A one-dimensional cluster A₂B₂C with contact forces

The real line holds two bosons A of mass 1, two bosons B of mass 4 and one particle C of mass 1. H = Σpᵢ²/2mᵢ + Σgᵢⱼδ(xᵢ − xⱼ) over ten pairs (ħ = 1), where g(AA) = −2, g(AB) = −1, g(AC) = 1, g(BB) = −4 and g(BC) = −4. Is A₂B₂C stable, and where is the bottom E of its spectrum?

Decimal bounds, including those on the margin of stability, are rounded outwards (lower ones down, upper ones up). Percentages come from the printed bounds.

A pair of reduced mass μ has the cusp exp(−κ|x|), with κ = −μg: κ(AA) = 2 × 1/2 = 1, κ(AB) = 1 × 4/5 = 4/5, κ(AC) = −1 × 1/2 = −1/2, κ(BB) = 4 × 2 = 8 and κ(BC) = 4 × 4/5 = 16/5. So A₂ is bound at −½ × 1 × 2 = −1, AB is bound at −½ × 4/5 × 1 = −2/5, B₂ is bound at −½ × 8 × 4 = −16 and BC is bound at −½ × 16/5 × 4 = −32/5.

Hall–Post: the internal kinetic energy is the sum of the pairs' relative ones with weights (mᵢ + mⱼ)/11, and each weight divides that pair's energy. Dropping the AC repulsion leaves E ≥ −1/(2/11) − 4 × (2/5)/(5/11) − 16/(8/11) − 2 × (32/5)/(5/11) = −2959/50 = −59.1800.

Barta: E is at least the least Hψ/ψ of any positive ψ. The product ψ of the ten cusps cancels every δ, and decays in each gap at the rate a = Σκ of the pairs spanning it. With vᵢ = −∂ᵢ ln ψ/mᵢ, the 16 orderings up to reflection have
ordering | a | v | Hψ/ψ = −Σ½mv² | probability, rounded to sum to 1
AABBC | 21/10, 11/5, 59/5, 27/5 | −21/10, −1/10, −12/5, 8/5, 27/5 | −3343/100 | 0.2769
AABCB | 21/10, 11/5, 59/5, 64/5 | −21/10, −1/10, −12/5, −1, 16/5 | −3471/100 | 0.1168
AACBB | 21/10, 11/5, 48/5, 64/5 | −21/10, −1/10, −37/5, −4/5, 16/5 | −1027/20 | 0.1436
ABABC | 21/10, 133/10, 59/5, 27/5 | −21/10, −14/5, 3/2, 8/5, 27/5 | −3871/100 | 0.0458
ABACB | 21/10, 133/10, 59/5, 64/5 | −21/10, −14/5, 3/2, −1, 16/5 | −3999/100 | 0.0193
ABBAC | 21/10, 133/10, 17/2, 27/5 | −21/10, −14/5, 6/5, 31/10, 27/5 | −803/20 | 0.0636
ABBCA | 21/10, 133/10, 17/2, 21/10 | −21/10, −14/5, 6/5, 32/5, 21/10 | −869/20 | 0.1635
ABCAB | 21/10, 133/10, 133/10, 64/5 | −21/10, −14/5, 0, 1/2, 16/5 | −3849/100 | 0.0172
ABCBA | 21/10, 133/10, 133/10, 21/10 | −21/10, −14/5, 0, 14/5, 21/10 | −3577/100 | 0.0523
ACABB | 21/10, 17/2, 48/5, 64/5 | −21/10, −32/5, −11/10, −4/5, 16/5 | −901/20 | 0.0372
ACBAB | 21/10, 17/2, 133/10, 64/5 | −21/10, −32/5, −6/5, 1/2, 16/5 | −4617/100 | 0.0268
BAABC | 64/5, 133/10, 59/5, 27/5 | −16/5, −1/2, 3/2, 8/5, 27/5 | −4143/100 | 0.0075
BAACB | 64/5, 133/10, 59/5, 64/5 | −16/5, −1/2, 3/2, −1, 16/5 | −4271/100 | 0.0032
BABAC | 64/5, 133/10, 17/2, 27/5 | −16/5, −1/2, 6/5, 31/10, 27/5 | −4287/100 | 0.0104
BACAB | 64/5, 133/10, 133/10, 64/5 | −16/5, −1/2, 0, 1/2, 16/5 | −4121/100 | 0.0014
BBAAC | 64/5, 48/5, 17/2, 27/5 | −16/5, 4/5, 11/10, 31/10, 27/5 | −167/4 | 0.0145
The least value, in AACBB, proves E ≥ −1027/20 = −51.3500. The probabilities go as 1/Πa, halved for ABCBA and BACAB with no separate mirror image, and averaging with their unrounded values gives E ≤ −39.8894.

The v need not be a gradient. Squaring ∂ᵢ + mᵢvᵢ proves E ≥ −max Σ½mv² whenever the separation speeds of two neighbours, before and after their exchange, add up to at least −2g: 4 for AA, 2 for AB, −2 for AC, 8 for BB and 8 for BC. The optimum rounds to this, with v reversed and negated in mirror images.
ordering | v | Σ½mv²
AABBC | −2.45, −0.45, −2.44, 1.56, 6.41 | 40.42095
AABCB | −2.43, −0.43, −2.71, 0.22, 3.37 | 40.4711
AACBB | −2, 0, −6.06, −0.99, 3.01 | 40.4422
ABABC | −2.23, −2.76, 1.23, 1.55, 5.84 | 40.3359
ABACB | −2.2, −2.87, 1.41, −0.52, 3.19 | 40.37525
ABBAC | −2.17, −2.78, 1.22, 2.9, 5.56 | 40.44985
ABBCA | −1.78, −2.75, 1.25, 6.23, 1.57 | 40.4731
ABCAB | −2.13, −2.88, 0.29, 0.22, 3.28 | 40.4403
ABCBA | −1.96, −3.02, 0, 3.02, 1.96 | 40.3232
ACABB | −1.76, −5.71, −1.65, −0.86, 3.14 | 40.4105
ACBAB | −1.77, −5.96, −1.13, 0.08, 3.05 | 40.48925
BAABC | −3.11, −0.58, 1.42, 1.51, 5.53 | 40.37125
BAACB | −3.14, −0.47, 1.53, −0.89, 3.09 | 40.49235
BABAC | −3.11, −0.5, 1.15, 3.06, 5.25 | 40.57725
BACAB | −3.17, −0.42, 0, 0.42, 3.17 | 40.372
BBAAC | −3.18, 0.82, 1.17, 3.17, 5.12 | 40.3857
In ABBCA, for instance, AB has −0.97 + 2.97 = 2 with BABCA, BB has 2 × 4 = 8, BC has 4.98 + 3.02 = 8 with ABCBA and CA has −4.66 + 2.66 = −2 with ABBAC. Hence E ≥ −40.57725.

For an upper bound, let the rate in a gap depend freely on the two groups that it separates: a = 2.1 for A–AB₂C, 12.6 for B–A₂BC, 6 for C–A₂B₂, 2.4 for A₂–B₂C, 13.3 for AB–ABC, 8.2 for AC–AB₂, 8.9 for B₂–A₂C and 12.4 for BC–A₂B.
ordering | probability | v | Σ½mv² | contacts Σga
AABBC | 0.2343 | −2.1, −0.3, −2.5, 1.6, 6 | 37.87 | −4.2 − 2.4 − 49.6 − 24 = −80.2
AABCB | 0.1116 | −2.1, −0.3, −2.5, −0.2, 3.15 | 34.62 | −4.2 − 2.4 − 49.6 − 50.4 = −106.6
AACBB | 0.1555 | −2.1, −0.3, −6.5, −0.925, 3.15 | 44.93 | −4.2 + 2.4 − 35.6 − 50.4 = −87.8
ABABC | 0.0423 | −2.1, −2.8, 0.9, 1.6, 6 | 41.41 | −2.1 − 13.3 − 12.4 − 24 = −51.8
ABACB | 0.0201 | −2.1, −2.8, 0.9, −0.2, 3.15 | 38.16 | −2.1 − 13.3 + 12.4 − 50.4 = −53.4
ABBAC | 0.0639 | −2.1, −2.8, 1.275, 2.2, 6 | 41.56 | −2.1 − 53.2 − 8.2 + 6 = −57.5
ABBCA | 0.1827 | −2.1, −2.8, 1.275, 6.1, 2.1 | 41.95 | −2.1 − 53.2 − 32.8 + 2.1 = −86
ABCAB | 0.0188 | −2.1, −2.8, 0, 0.7, 3.15 | 37.98 | −2.1 − 53.2 + 13.3 − 12.6 = −54.6
ABCBA | 0.0563 | −2.1, −2.8, 0, 2.8, 2.1 | 35.77 | −2.1 − 53.2 − 53.2 − 2.1 = −110.6
ACABB | 0.0455 | −2.1, −6.1, −0.7, −0.925, 3.15 | 42.61 | 2.1 + 8.2 − 8.9 − 50.4 = −49
ACBAB | 0.0304 | −2.1, −6.1, −1.275, 0.7, 3.15 | 44.15 | 2.1 − 32.8 − 13.3 − 12.6 = −56.6
BAABC | 0.0070 | −3.15, −0.7, 0.9, 1.6, 6 | 43.62 | −12.6 − 26.6 − 12.4 − 24 = −75.6
BAACB | 0.0034 | −3.15, −0.7, 0.9, −0.2, 3.15 | 40.36 | −12.6 − 26.6 + 12.4 − 50.4 = −77.2
BABAC | 0.0107 | −3.15, −0.7, 1.275, 2.2, 6 | 43.76 | −12.6 − 13.3 − 8.2 + 6 = −28.1
BACAB | 0.0016 | −3.15, −0.7, 0, 0.7, 3.15 | 40.18 | −12.6 + 13.3 + 13.3 − 12.6 = 1.4
BBAAC | 0.0159 | −3.15, 0.925, 0.7, 2.2, 6 | 42.22 | −50.4 − 8.9 − 16.4 + 6 = −69.7
The unrounded entries give E ≤ −40.1800, and sums of 3, 8 and 24 such functions, with identical particles told apart and then symmetrized, give −40.2224, −40.2624 and −40.2828 (2.4 s).

Against E ≤ −40.2828, relative gaps are 47% for Hall–Post, 27% for Barta and 0.38% for the unrounded v, whose bound is −40.4350 (30 ms). Dropping the AC repulsion lowers that to −43.151. Uncertified, the optimum's multipliers (and the trial state) give probability 0.201 (0.218) to AABBC, 0.222 (0.199) to ABBCA and 0.162 (0.157) to AACBB, the trial state's three likeliest orderings, while ⟨δ⟩ is 1.32 (1.30) for AA, 1.48 (1.46) for AB, 1.09 (1.15) for AC, 8.89 (8.92) for BB and 4.87 (4.84) for BC.

The same bound on the fragments gives thresholds of at least −38.4158 for A₂ + B₂C, at least −38.0143 for A + AB₂C, at least −21.6410 for C + A₂B₂, at least −17.6077 for AC + AB₂, at least −17.0001 for B₂ + A₂C, at least −8.8020 for BC + A₂B, at least −7.5555 for B + A₂BC and at least −6.8221 for AB + ABC. So A₂B₂C is stable, by at least 1.8670, or about 4.6% of |E|.